A stack of five layers of electrons

Fermions with the Coulomb interaction fill parallel planes, each with density 1/(πr_s²) and a neutralizing background in that plane, with no tunnelling. In Hartree units, we bound the ground-state energy per particle, ε, for d = 10, 20 and 50.

Layer | Height z | Charge | r_s | Flavours | Principal masses
1 | 0 | −1 | 15 | 2 | 5
2 | d | −1 | 40 | 6 | 1
3 | 3d | −1 | 30 | 2 | 1, 4
4 | 4d | −1 | 15 | 4 | 1, 4
5 | 6d | −1 | 20 | 2 | 1, 5

Bounds on ε are rounded outwards (lower ones down, upper ones up). Gaps and the trial's gain come from the printed numbers.

A layer with ν flavours has kinetic energy at least t = 1/(ν m r_s²), and its Fermi sea has the exchange energy −8/(3π√ν r_s), with m the masses' geometric mean and exchange reduced by the ellipse. From above, each layer is independently a sea, a polarized sea or a crystal (a polarized determinant of Gaussians on a triangular lattice). Let x be its share of the particles.

Layer | Share x | t | Exchange | Best state | Kinetic | Potential
1 | 64/189 | 0.000444 | −0.0400 | crystal | 0.00339 | −0.07004
2 | 9/189 | 0.000104 | −0.00866 | crystal | 0.00205 | −0.02602
3 | 16/189 | 0.000278 | −0.0194 | crystal | 0.00228 | −0.03470
4 | 64/189 | 0.000556 | −0.0275 | crystal | 0.00657 | −0.06753
5 | 36/189 | 0.000559 | −0.0288 | crystal | 0.00415 | −0.05139
So Σxt = 0.00047 and ε ≤ −0.0560.

From below (Onsager, Lieb–Narnhofer), smear each charge of layer i, and its background, over a ball of radius Rᵢ, and let zᵢⱼ be the layers' distances. By Newton's theorem that can only lower repulsion. The smeared energy is positive, once the self-energies 3x/(5R) are added. A sheet's potential is −2πn|z|, so unsmearing the backgrounds costs xᵢ⟨|zᵢⱼ + h − h′| − zᵢⱼ⟩/r_s,j² for each ordered pair of layers, h and h′ being heights in their balls. Within a layer that's 18xR/(35r_s²). For hollow shells 3/5 and 18/35 become 1/2 and 2/3.

d = 10 | 1 | 2 | 3 | 4 | 5
R | 15.5 | 17.5 | 16.8 | 14.6 | 19
R/r_s | 1.0 | 0.44 | 0.56 | 0.97 | 0.95
self-energy | 0.01311 | 0.00163 | 0.00302 | 0.01392 | 0.00602
own background | 0.01200 | 0.00027 | 0.00081 | 0.01130 | 0.00465
The overlap 3–4 (16.8 + 14.6 > 10) costs 0.00124, 1–2 (15.5 + 17.5 > 10) costs 0.00081, 4–5 (14.6 + 19 > 20) costs 0.00028 and 2–3 (17.5 + 16.8 > 20) costs 0.00002. The remaining overlaps 1–3, 2–4 and 3–5 together cost less than 0.00001. So ε ≥ 0.00047 − 0.03770 − 0.02903 − 0.00236, which certifies −0.0687.

d = 20 | 1 | 2 | 3 | 4 | 5
R | 15.9 | 23.9 | 22.4 | 15.8 | 21.6
R/r_s | 1.1 | 0.60 | 0.75 | 1.1 | 1.1
self-energy | 0.01278 | 0.00120 | 0.00227 | 0.01286 | 0.00529
own background | 0.01231 | 0.00037 | 0.00108 | 0.01223 | 0.00529
The overlap 3–4 (22.4 + 15.8 > 20) costs 0.00031 and 1–2 (15.9 + 23.9 > 20) costs 0.00023. The remaining overlap 2–3 costs less than 0.00001. So ε ≥ 0.00047 − 0.03440 − 0.03128 − 0.00055, which certifies −0.0658.

d = 50 | 1 | 2 | 3 | 4 | 5
R | 16.2 | 42.3 | 32.4 | 16.2 | 21.6
R/r_s | 1.1 | 1.1 | 1.1 | 1.1 | 1.1
self-energy | 0.01254 | 0.00068 | 0.00157 | 0.01254 | 0.00529
own background | 0.01254 | 0.00065 | 0.00157 | 0.01254 | 0.00529
The overlap 1–2 costs less than 0.00001. So ε ≥ 0.00047 − 0.03262 − 0.03259 − 0.00001, which certifies −0.0648.

ε ≥ | d = 10 | d = 20 | d = 50
equal shells | −0.0719 (R = 12.8) | −0.0692 (R = 14) | −0.0690 (R = 14.4)
unequal shells | −0.0715 | −0.0684 | −0.0673
unequal balls | −0.0687 | −0.0658 | −0.0648
best gap/0.0565, the trial's gain over Σxt | 22% | 17% | 16%